16 s and d bosons between the U(5), O(6) and SU(3) limits: the lowest L = 2 level

In the interacting boson model of a nucleus, 16 bosons occupy one s and five d states. With n_d the number of d bosons, d̃_m = (−1)^m d_(−m) and T_k = [d† × d̃] coupled to rank k,
H = 30 n_d − Q·Q + 5 T₄·T₄, Q = d†s + s†d̃ − 0.8 (√7/2) T₂,
in units of the quadrupole strength. Bound E, the lowest energy with angular momentum L = 2.

After allowing for any numerical error, bounds are rounded outwards (lower ones down, upper ones up), and gaps come from the printed numbers. In the pair matrices, diagonal elements are rounded down, and the others away from zero.

Q = 0.2 Q′ + 0.8 Q″ mixes generators of O(6) and SU(3), so Q·Q = 0.2 Q′·Q′ + 0.8 Q″·Q″ − 0.28 T₂·T₂. In the labels σ of O(6) and τ of O(5), Q′·Q′ = σ(σ + 4) − τ(τ + 3), while Q″·Q″ = C/2 − 3L(L + 1)/8 with the SU(3) Casimir C = λ² + μ² + λμ + 3λ + 3μ, and T₂·T₂ = [4n_d(n_d + 5) − 4τ(τ + 3) + L(L + 1)]/14. Also T₄·T₄ = 18n_d(n_d + 5)/35 − [3τ(τ + 3) + L(L + 1)]/14. So at L = 2, H = f − 0.2 σ(σ + 4) − 0.4 C, with f = (1514/35) n_d + (464/175) n_d² − (333/350) τ(τ + 3) − 39/175, and E is at least the sum of the parts' minima. This L allows τ = 1, 2, 4, 5, 7, … with n_d = τ, τ + 2, …, and f is least at n_d = 1, τ = 1. With σ ≤ 16 and C ≤ 32·35 (at λ = 32, μ = 0), E ≥ 41.88 − 64 − 448 ≥ −470.12. The first two parts both conserve τ, and together are tridiagonal in n_d, since σ(σ + 4) = 16·20 − P†P with P = d̃·d̃ − s². At τ = 1 the diagonal is (19.88, 20931/175, 8531/35, 68651/175, 98919/175, 133459/175, 172271/175, 1230.6) and the off-diagonal −0.2·(√2940, √5616, √7260, √7488, √6300, √4080, √1596), with no eigenvalue below 18.70. Next, τ = 2 has none below 58.61, τ = 4 none below 149.98 and τ = 5 none below 201.40, nor do the remaining τ. So E ≥ 18.70 − 448 ≥ −429.30.

H is also a sum over 120 pairs, once one-body terms are shared among 15 partners. On the pair states (s², d²) of spin 0, (sd, d²) of spin 2 and d² of spin 4, the pair Hamiltonian, rounded so that its lowest eigenvalues can only fall, is [−0.6667, −4.4722; −4.4722, 20.6773], [0.1253, 2.9934; 2.9934, 10.5401] and 4.4201, with lowest eigenvalues ≥ −1.5659, −0.6738 and 4.4201. So E ≥ 120·(−1.5659) ≥ −187.91. Fixing ⟨L·L⟩ = 6 gives −157.80. That optimum is no state, since its unrounded moments give ⟨|d†s − s†d̃|²⟩ ≈ −78 and ⟨T₃·T₃⟩ ≈ −5.3.

Squares of one-body operators can't be negative, so they can be subtracted from H first, as can any multiple of L·L − 6, which vanishes in this sector. The best choice, rounded, is O₁†·O₁ + 0.62 (L·L − 6), with O₁ = −0.3 d†s + 0.62 s†d̃ + 0.29 (√7/2) T₂. The pair matrices become [−0.6957, −3.6404; −3.6404, 27.2871], [−0.6316, 2.8198; 2.8198, 13.7873] and −1.1598, with lowest eigenvalues ≥ −1.1616, −1.1635 and −1.1598. So E ≥ 120·(−1.1635) ≥ −139.62. Unrounded, the bound is −139.43. Reoptimized, it falls to −145.99 without the squares of rank 2, while any other one kind can be left out to these digits.

The lowest L = 2 states of the three symmetry limits, and diagonalization (885 states), give upper bounds. The relaxations' moments are uncertified.
source | bound on E | ⟨n_d⟩ | ⟨n_d²⟩ | ⟨Q·Q⟩ | ⟨T₄·T₄⟩
U(5) vibrator | ≤ −68.11 | 1.00 | 1.00 | 107.12 | 1.80
O(6) γ-soft rotor | ≤ 100.12 | 7.18 | 55.82 | 344.54 | 45.87
SU(3) rotor | ≤ 214.89 | 10.35 | 110.98 | 488.41 | 78.53
diagonalization | ≤ −133.68 | 2.98 | 11.54 | 280.95 | 11.59
with squares (20 ms) | ≥ −139.43 | 2.36 | 10.94 | 262.97 | 10.53
pairs and L·L (20 ms) | ≥ −157.80 | 0.89 | 14.20 | 240.30 | 11.18
So −139.43 ≤ E ≤ −133.68, with the lower bound from the unrounded squares, which aren't printed. Relative to the quadrupole energy 280.95, the gaps are 120% for the separate Casimirs, 105% for the tridiagonal bound, 8.6% for pairs with ⟨L·L⟩ fixed and 2.0% with squares. Those last two fix only the mean of L·L, and mixing 1/176 of the true L = 32 level into the L = 0 one meets that at the energy (1/176)·530.42 + (175/176)·(−140.57) ≈ −136.76, which no positivity condition could exclude.

Two lower bounds and the upper bound, for even L up to 8:
L | tridiagonal | with squares | E ≤
0 | −465.10 | −143.14 | −140.57
2 | −429.30 | −139.43 | −133.68
4 | −389.91 | −130.71 | −120.84
6 | −346.96 | −116.92 | −102.77
8 | −300.47 | −98.04 | −79.90
E(2) − E(0) lies between 1.14 and 9.46, and the ratio [E(4) − E(0)]/[E(2) − E(0)] between 1.31 and 17.31.